A ferromagnet with one antiferromagnetic bond on a ring of eight sites

For spins ½, Dᵢⱼ = 1/4 − Sᵢ·Sⱼ projects a pair on its singlet. Up to which K is the polarized state, of energy 0, a ground state?
  (a) H = D₁₂ + D₂₃ + D₃₄ + D₄₅ + D₅₆ + D₆₇ + D₇₈ − K·D₁₈
  (b) H = 3D₁₂ + D₁₈ + D₂₃ + 3D₃₄ + D₄₅ + D₆₇ + D₇₈ − K·D₅₆
  (c) H = 3D₁₂ + 3D₂₃ + 4D₃₄ + 3D₄₅ + 3D₅₆ + 3D₆₇ + 3D₇₈ − K·D₁₈
  (d) H = D₁₂ + 4D₁₈ + 4D₂₃ + 4D₄₅ + D₅₆ + 4D₆₇ + D₇₈ − K·D₃₄

Bounds are rounded outwards (lower ones down, upper ones up).

(a) By the octopus inequality of Caputo, Liggett and Richthammer, a star of positive couplings obeys Σᵢ JᵢDₖᵢ ≥ Σ JᵢJⱼDᵢⱼ/ΣJ, summed over the pairs of its ends, just as a star of conductances equals a mesh. Remove sites 2, 3, 4, 5, 6 and 7 in turn:
  D₁₂ + D₂₃ ≥ (1/2)D₁₃
  (1/2)D₁₃ + D₃₄ ≥ (1/3)D₁₄
  (1/3)D₁₄ + D₄₅ ≥ (1/4)D₁₅
  (1/4)D₁₅ + D₅₆ ≥ (1/5)D₁₆
  (1/5)D₁₆ + D₆₇ ≥ (1/6)D₁₇
  (1/6)D₁₇ + D₇₈ ≥ (1/7)D₁₈
So H ≥ (1/7 − K)D₁₈, whatever the number of flipped spins.

One flipped spin with amplitudes cᵢ has 2⟨ψ|Dᵢⱼ|ψ⟩ = (cᵢ − cⱼ)². Take the network's voltages, in reverse order: c₁ = 7, c₈ = 0,
  c₇ = (6c₈ + c₁)/7 = 1
  c₆ = (5c₇ + c₁)/6 = 2
  c₅ = (4c₆ + c₁)/5 = 3
  c₄ = (3c₅ + c₁)/4 = 4
  c₃ = (2c₄ + c₁)/3 = 5
  c₂ = (c₁ + c₃)/2 = 6
Then 2⟨ψ|H|ψ⟩ = 1² + 1² + 1² + 1² + 1² + 1² + 1² − 7²K = 7 − 49K. The threshold is exactly K = 1/7 ≈ 0.1429.

Subtracting the mean of c leaves this unchanged, and makes the squared norm 140 − 28²/8 = 42. At K = 1, then, the ground-state energy is at least 1/7 − 1 = −6/7 ≥ −0.8572 and at most (7 − 49)/(2·42) = −1/2 = −0.5. Numerically (uncertified) it is −0.666.

(b) Remove sites 1, 2, 3, 4, 7 and 8 in turn:
  3D₁₂ + D₁₈ ≥ (3/4)D₂₈
  D₂₃ + (3/4)D₂₈ ≥ (3/7)D₃₈
  3D₃₄ + (3/7)D₃₈ ≥ (3/8)D₄₈
  D₄₅ + (3/8)D₄₈ ≥ (3/11)D₅₈
  D₆₇ + D₇₈ ≥ (1/2)D₆₈
  (3/11)D₅₈ + (1/2)D₆₈ ≥ (3/17)D₅₆
So H ≥ (3/17 − K)D₅₆.

The voltages are c₅ = 17, c₆ = 0,
  c₈ = (6c₅ + 11c₆)/17 = 6
  c₇ = (c₆ + c₈)/2 = 3
  c₄ = (8c₅ + 3c₈)/11 = 14
  c₃ = (7c₄ + c₈)/8 = 13
  c₂ = (4c₃ + 3c₈)/7 = 10
  c₁ = (3c₂ + c₈)/4 = 9
Then 2⟨ψ|H|ψ⟩ = 3·1² + 3² + 3² + 3·1² + 3² + 3² + 3² − 17²K = 51 − 289K. The threshold is exactly K = 3/17 ≈ 0.1765.

The squared norm becomes 880 − 72²/8 = 232. At K = 1, then, the ground-state energy is at least 3/17 − 1 = −14/17 ≥ −0.8236 and at most (51 − 289)/(2·232) = −119/232 ≤ −0.5129. Numerically it is −0.654.

(c) Remove sites 2, 3, 4, 5, 6 and 7 in turn:
  3D₁₂ + 3D₂₃ ≥ (3/2)D₁₃
  (3/2)D₁₃ + 4D₃₄ ≥ (12/11)D₁₄
  (12/11)D₁₄ + 3D₄₅ ≥ (4/5)D₁₅
  (4/5)D₁₅ + 3D₅₆ ≥ (12/19)D₁₆
  (12/19)D₁₆ + 3D₆₇ ≥ (12/23)D₁₇
  (12/23)D₁₇ + 3D₇₈ ≥ (4/9)D₁₈
So H ≥ (4/9 − K)D₁₈.

The voltages are c₁ = 27, c₈ = 0,
  c₇ = (23c₈ + 4c₁)/27 = 4
  c₆ = (19c₇ + 4c₁)/23 = 8
  c₅ = (15c₆ + 4c₁)/19 = 12
  c₄ = (11c₅ + 4c₁)/15 = 16
  c₃ = (8c₄ + 3c₁)/11 = 19
  c₂ = (c₁ + c₃)/2 = 23
Then 2⟨ψ|H|ψ⟩ = 3·4² + 3·4² + 4·3² + 3·4² + 3·4² + 3·4² + 3·4² − 27²K = 324 − 729K. The threshold is exactly K = 4/9 ≈ 0.4444.

The squared norm becomes 2099 − 109²/8 = 4911/8. At K = 1, then, the ground-state energy is at least 4/9 − 1 = −5/9 ≥ −0.5556 and at most (324 − 729)/(2·(4911/8)) = −540/1637 ≤ −0.3298. Numerically it is −0.362.

(d) Remove sites 1, 2, 5, 6, 7 and 8 in turn:
  D₁₂ + 4D₁₈ ≥ (4/5)D₂₈
  4D₂₃ + (4/5)D₂₈ ≥ (2/3)D₃₈
  4D₄₅ + D₅₆ ≥ (4/5)D₄₆
  (4/5)D₄₆ + 4D₆₇ ≥ (2/3)D₄₇
  (2/3)D₄₇ + D₇₈ ≥ (2/5)D₄₈
  (2/3)D₃₈ + (2/5)D₄₈ ≥ (1/4)D₃₄
So H ≥ (1/4 − K)D₃₄.

The voltages are c₃ = 16, c₄ = 0,
  c₈ = (5c₃ + 3c₄)/8 = 10
  c₇ = (3c₈ + 2c₄)/5 = 6
  c₆ = (5c₇ + c₄)/6 = 5
  c₅ = (4c₄ + c₆)/5 = 1
  c₂ = (5c₃ + c₈)/6 = 15
  c₁ = (c₂ + 4c₈)/5 = 11
Then 2⟨ψ|H|ψ⟩ = 4² + 4·1² + 4·1² + 4·1² + 4² + 4·1² + 4² − 16²K = 64 − 256K. The threshold is exactly K = 1/4 = 0.25.

The squared norm becomes 764 − 64²/8 = 252. At K = 1, then, the ground-state energy is at least 1/4 − 1 = −3/4 = −0.75 and at most (64 − 256)/(2·252) = −8/21 ≤ −0.3809. Numerically it is −0.464.